A spin glass with local fields on the square-octagon lattice, repeating every 16 sites

The infinite square-octagon lattice consists of the integer points (x, y) with exactly one coordinate divisible by 3, with metric R² = x² + y². Spins σ = ±1 have H = −Σ J σσ′ − Σ η σ, with bonds on the pairs at R² = 1 and those at 2. The couplings have periods (6,0) and (0,6). A cell's sites are a (1,0), b (2,0), c (4,0), d (5,0), e (0,1), f (3,1), g (0,2), h (3,2), i (1,3), j (2,3), k (4,3), l (5,3), m (0,4), n (3,4), o (0,5), p (3,5). Two letters name a bond, which may cross into the next cell. Unless listed, J = 1 and η = 0.

Sample 1: J = −1 on ae, bp, do, kn, mo; η = 1 on j, n; η = −2 on c, e, p.
Sample 2: J = −1 on cd, do, hj, jn, kl, mo; η = −1 on b, g, k; η = 1 on d, o; η = −2 on h, i, m; η = 2 on c, j.
Sample 3: J = −1 on hj, kl; η = −1 on j, m; η = 1 on p; η = −2 on a, g, n.
Sample 4: J = −1 on ab, bp, gi, ij; η = −1 on g; η = 1 on j; η = −2 on c, f, i, l, o; η = 2 on k.

Bound each sample's ground-state energy per cell, E₀, over all configurations of the infinite lattice.

Per cell, E = −S + 2W, where S is the sum of the strengths |J| and |η|, and W is that sum over the broken (positive) terms. A loop with a negative product of J, or a path [a…b] with a negative product of J and its two end fields, must break one of these terms. If such loops and paths are weighted so that those through each term add to at most its strength, their total weight is at most W. Those tried here repeat no letter, paths have at most 6 terms, and loops must close in the infinite lattice.

Sample 1 has S = 32. Its shortest candidate has 3 terms ([np]), and the best weights give W ≥ 1. Breaking np in every cell would pay for it, but gives bfcp no break. Allowing up to 4, 5 terms (5, 10 candidates) gives 3, 4.
The certificate puts weight 1 on [np], bfcp, hjnk, [egij]. So E₀ ≥ −32 + 2·4 = −24.
Setting σ = +1 only on a, b, o breaks bf, kn, j, n (a single letter is a field), so W = 4 and E₀ = −24. The shortest loops and paths proved 25% of W. A ground state can break terms with spare strength only at zero density, and here these are ab, ae, ao, cd, de, do, fh, gl, im, kl, lm, mo, c, e, p.

Sample 2 has S = 39. Its shortest candidates have 3 terms ([cd], [do], [ij]), and the best weights give W ≥ 2. Breaking ij, d in every cell would pay for these, but gives aedo no break. Allowing up to 4, 5 terms (15, 34 candidates) gives 17/3, 6.
The certificate puts weight 1 on [do], [ij], [cfh], [klm], [baom], [cpnj]. So E₀ ≥ −39 + 2·6 = −27.
Setting σ = +1 only on c, j, o breaks ao, cf, cp, ij, kl, d, so W = 6 and E₀ = −27. The shortest loops and paths proved 33% of W. Strength is spare on ae, bf, bp, cd, de, eg, gi, gl, hj, hk, im, kn, g, h, i.

Sample 3 has S = 33. Its shortest candidate has 3 terms ([np]), and the best weights give W ≥ 1. Breaking np in every cell would pay for it, but gives hjnk no break. Allowing up to 4, 5, 6 terms (4, 7, 19 candidates) gives 2, 2, 3.
The certificate puts weight 1 on [np], [glkn], [abfhj]. So E₀ ≥ −33 + 2·3 = −27.
Setting σ = −1 on the whole cell breaks hj, kl, p, so W = 3 and E₀ = −27. The shortest loops and paths proved 33% of W. Strength is spare on ae, ao, bp, cd, cf, cp, de, do, eg, gi, hk, ij, im, jn, lm, mo, a, g, m.

Sample 4 has S = 38. Its shortest candidates have 3 terms ([gi], [kl]), and the best weights give W ≥ 2. Breaking gi, kl in every cell would pay for these, but gives bfcp no break. Allowing up to 4, 5 terms (9, 23 candidates) gives 4, 5.
The certificate puts weight 1 on [gi], [kl], [fhj], [cpnk], [fbao]. So E₀ ≥ −38 + 2·5 = −28.
Setting σ = +1 only on b, h, j, k, n breaks bf, fh, gi, kl, np, so W = 5 and E₀ = −28. The shortest loops and paths proved 40% of W. Strength is spare on ae, bp, cd, cf, de, do, eg, gl, hk, ij, im, jn, lm, mo, c, i, l, o.

All this took 0.1 s.